A moment hierarchy for spins 3/2 on an 11-site fragment of the triangular lattice

All 11 sites have spin s = 3/2. H = Σ J Sᵢ·Sⱼ over 14 bonds:
J = 1 on 1–3, 1–4, 2–3, 2–5, 3–4, 3–5, 5–6, 6–7, 7–8, 7–9, 8–9, 9–10, 9–11, 10–11
It has 4,194,304 states and 8 site symmetries. Enclose its ground-state energy E₀.

Bounds are rounded outwards (lower ones down, upper ones up). Gaps and percentages come from the printed bounds.

Luttinger–Tisza. As a matrix, J + diag(μ) ⪰ 0 for μ = 1 on {1,2,4,8,10,11} and 2 on {3,5,6,7,9}. Then H + ½Σ μSᵢ² is a sum of squares, and E₀ ≥ −½Σ μ s(s+1) = −½(6×1×3.75 + 5×2×3.75) ≥ −30.000. With s² instead, unentangled states have ⟨H⟩ ≥ −18.000.

Or split H into solvable pieces and their symmetry images, and add up the minima. S(A) sums the spins on the sites A:
  0.5 S(1,3,4)² ≥ 0.5×(1/2)×(3/2) = 0.375; likewise S(9,10,11)²
  0.5 S(2,3,5)² ≥ 0.5×(1/2)×(3/2) = 0.375; likewise S(7,8,9)²
  S₆·S(5,7) ≥ −(3/2)×(3 + 1) = −6
Subtract the squares' s(s+1) terms, 6×3.75 = 22.5. So E₀ ≥ 2×0.375 + 2×0.375 − 6 − 22.5 = −27. Luttinger–Tisza's optimum would make S₆·S(5,7) ≈ −7.5, below its minimum.

Matrix-product states of spin 1/2 keeping 10, 30 and 63 multiplets (1 s) certify E₀ ≤ −24.823, −24.824 and −24.824. From below, minimize ⟨H⟩ over moments that obey ⟨O†O⟩ ≥ 0 for O in a growing span of operators, and two commutator conditions that any ground state meets. Quadratics are Sᵢ·Sⱼ, Sᵢ×Sⱼ and the symmetric traceless tensors SᵢᵃSⱼᵇ (also with i = j). Gaps are relative to the best trial energy, −24.824:
  the identity and the 11 spins, which is Luttinger–Tisza with the best μ (21 moments, <0.1 s): E₀ ≥ −30.000, gap 21%
  + quadratics on the 14 bonds (162 moments, <0.1 s): E₀ ≥ −25.614, gap 3.2%
  + quadratics on 27 pairs within distance 2 (306 moments, 0.2 s): E₀ ≥ −25.487, gap 2.7%
  + quadratics on all 55 pairs (442 moments, 0.3 s): E₀ ≥ −25.402, gap 2.3%
  + ⟨[H, Sᵢ·Sⱼ×Sₖ]⟩ = 0 (442 moments, 0.3 s): E₀ ≥ −25.361, gap 2.2%
  + ⟨[O†, [H, O]]⟩ ≥ 0 (442 moments, 1 s): E₀ ≥ −25.305, gap 1.9%
  + Sᵢ(Sⱼ·Sₖ) and Sᵢ·Sⱼ×Sₖ on connected sites (1130 moments, 2 s): E₀ ≥ −25.014, gap 0.77%
So −2.2740 ≤ E₀/11 ≤ −2.2567. Entanglement gains at least −18 + 24.824 = 6.824, and the enclosure's width, 0.19, is 2.8% of that.

The quadratics gain 4.598 in reaching −25.402. That bound falls to −25.782 (8% of the gain lost) without Sᵢ·Sⱼ, falls to −28.764 (73% of the gain lost) without Sᵢ×Sⱼ and falls to −25.425 (under 1% of the gain lost) without the tensors.

Uncertified mean ⟨Sᵢ·Sⱼ⟩ in the last relaxation (trial state in brackets), for 30 of the 55 pairs:
  distance 1: −1.28 (−1.16) on 4 pairs like 1–3, −2.56 (−2.75) on 2 pairs like 1–4, −1.75 (−1.85) on 2 pairs like 2–3, −2.10 (−2.15) on 2 pairs like 2–5, −0.70 (−0.51) on 2 pairs like 3–5, −2.84 (−2.83) on 2 pairs like 5–6
  distance 2: 0.43 (0.34) on 4 pairs like 1–2
  distance 3: −0.28 (−0.28) on 4 pairs like 1–6
  distance 4: 0.19 (0.18) on 4 pairs like 1–7
  distance 5: −0.25 (−0.33) on 4 pairs like 1–8
The pieces' gap of 8.8% arises as the trial state's unrounded correlations give 0.5 S(1,3,4)² ≈ 0.55 against 0.375, 0.5 S(2,3,5)² ≈ 1.12 against 0.375 and S₆·S(5,7) ≈ −5.66 against −6.

With ⟨H⟩ at most the trial energy, quadratics and commutators certify that in any ground state ⟨Sᵢ·Sⱼ⟩, averaged over the 2 pairs like 3–5, is in [−1.82, 0.39], which leaves its sign open. Likewise S(S+1) ≤ 12.4, so the total spin is at most 5/2.